Chiral 4-state clock chain, with J₁, J₂ and D₁

An infinite chain has angles φ that are multiples of 90°. The energy is the sum over i of w = J₁·cos(φᵢ − φᵢ₋₁) + J₂·cos(φᵢ − φᵢ₋₂) + D₁·cos(φᵢ − φᵢ₋₁ − 90°). Bound the least energy per site, E₀, over all sequences, for (J₁, J₂, D₁) = (3, 2, 1), (3, 1, −1) and (−1, −2, 3).

Only the turns φᵢ − φᵢ₋₁ matter. Write each as a digit, in units of 90°. A sequence is a walk v → v′ on 4 states, the last symbol, and w(x) is the cost of appending x. For any function u, u(v′) − u(v) telescopes, so E₀ ≥ min [w + u(v′) − u(v)] over all steps. Any cycle's mean cost is an upper bound, and the best u reaches the minimum mean cycle.

For (3, 2, 1), no step is cheaper than appending 2 to 0, so E₀ ≥ −3 − 2 = −5. Let fₖ(v) = min [w + fₖ₋₁(v′)], with f₀ = 0, be the least cost of k steps from v.

v | w(0) | w(1) | w(2) | w(3) | f₁ | f₂ | f₃ | f₄
0 | 5 | 1 | −5 | −1 | −5 | −6 | −9 | −12
1 | 3 | −1 | −3 | 1 | −3 | −4 | −7 | −10
2 | 1 | 1 | −1 | −1 | −1 | −4 | −7 | −10
3 | 3 | 3 | −3 | −3 | −3 | −6 | −9 | −12

Cutting the walk into free pieces of k steps gives E₀ ≥ min fₖ/k = −5, −3, −3, −3. Karp's algorithm finds the cycle (3), which gives E₀ ≤ −3, leaving gaps of 25%, 0, 0, 0. Gaps are relative to the full range of the energy per site, from the minimum to the maximum mean cycle, 8. Take u = min [fₖ + 3k] over k = 0 to 4. Then no excess Δ = w + u(v′) − u(v) + 3 is negative:

v | u | Δ(0) | Δ(1) | Δ(2) | Δ(3)
0 | −2 | 8 | 6 | 0 | 4
1 | 0 | 4 | 2 | 0 | 4
2 | 0 | 2 | 4 | 2 | 2
3 | 0 | 4 | 6 | 0 | 0

Δ vanishes along 3 → 3, which repeats (3), so E₀ = −J₂ − D₁ = −3. No other cycle ties. A cheapest fault, …(3) 23 (3)…, pays 2 on 2 → 3. Now vary D₁ alone. As E₀ is concave, certificates at the crossings and limits (not shown) prove the whole table.

a ground state | E₀ | range
(1) | D₁ − 2 | D₁ ≤ 0
(3) | −2 − D₁ | D₁ ≥ 0

For (3, 1, −1), no step is cheaper than appending 2 to 0, so E₀ ≥ −3 − 1 = −4.

v | w(0) | w(1) | w(2) | w(3) | f₁ | f₂ | f₃ | f₄
0 | 4 | −1 | −4 | 1 | −4 | −6 | −8 | −10
1 | 3 | −2 | −3 | 2 | −3 | −5 | −7 | −9
2 | 2 | −1 | −2 | 1 | −2 | −4 | −6 | −8
3 | 3 | 0 | −3 | 0 | −3 | −5 | −7 | −9

So E₀ ≥ min fₖ/k = −4, −3, −8/3, −5/2. Karp's algorithm finds the cycle (1), which gives E₀ ≤ −2, leaving gaps of 33%, 17%, 11%, 8.3%. Gaps are relative to the full range, 6. Take u = min [fₖ + 2k] over k = 0 to 4. Then no excess Δ = w + u(v′) − u(v) + 2 is negative:

v | u | Δ(0) | Δ(1) | Δ(2) | Δ(3)
0 | −2 | 6 | 2 | 0 | 4
1 | −1 | 4 | 0 | 0 | 4
2 | 0 | 2 | 0 | 0 | 2
3 | −1 | 4 | 2 | 0 | 2

Δ vanishes along 1 → 1, which repeats (1), so E₀ = D₁ − J₂ = −2. Other cycles, such as (2) and (12), have no excess either. In all, 4 steps on 2 states lie on such cycles. The largest eigenvalue of their adjacency matrix is 2, whose logarithm, 0.693, is the residual entropy per site. Now vary D₁ alone.

a ground state | E₀ | range
(1) | D₁ − 1 | D₁ ≤ −1
(2) | −2 | −1 ≤ D₁ ≤ 1
(3) | −1 − D₁ | D₁ ≥ 1

For (−1, −2, 3), no step is cheaper than appending 3 to 1, so E₀ ≥ −2 − 3 = −5.

v | w(0) | w(1) | w(2) | w(3) | f₁ | f₂ | f₃ | f₄
0 | −3 | 3 | 3 | −3 | −3 | −6 | −9 | −12
1 | −1 | 5 | 1 | −5 | −5 | −6 | −9 | −12
2 | 1 | 3 | −1 | −3 | −3 | −4 | −7 | −10
3 | −1 | 1 | 1 | −1 | −1 | −4 | −7 | −10

So E₀ ≥ min fₖ/k = −5, −3, −3, −3. Karp's algorithm finds the cycle (0), which gives E₀ ≤ −3, leaving gaps of 25%, 0, 0, 0. Gaps are relative to the full range, 8. Take u = min [fₖ + 3k] over k = 0 to 4. Then no excess Δ = w + u(v′) − u(v) + 3 is negative:

v | u | Δ(0) | Δ(1) | Δ(2) | Δ(3)
0 | 0 | 0 | 4 | 6 | 0
1 | −2 | 4 | 8 | 6 | 0
2 | 0 | 4 | 4 | 2 | 0
3 | 0 | 2 | 2 | 4 | 2

Δ vanishes along 0 → 0, which repeats (0), so E₀ = J₁ + J₂ = −3. No other cycle ties. A cheapest fault, …(0) 30 (0)…, pays 2 on 3 → 0. Now vary D₁ alone.

a ground state | E₀ | range
(1) | 2 + D₁ | D₁ ≤ −5
(0) | −3 | −5 ≤ D₁ ≤ 5
(3) | 2 − D₁ | D₁ ≥ 5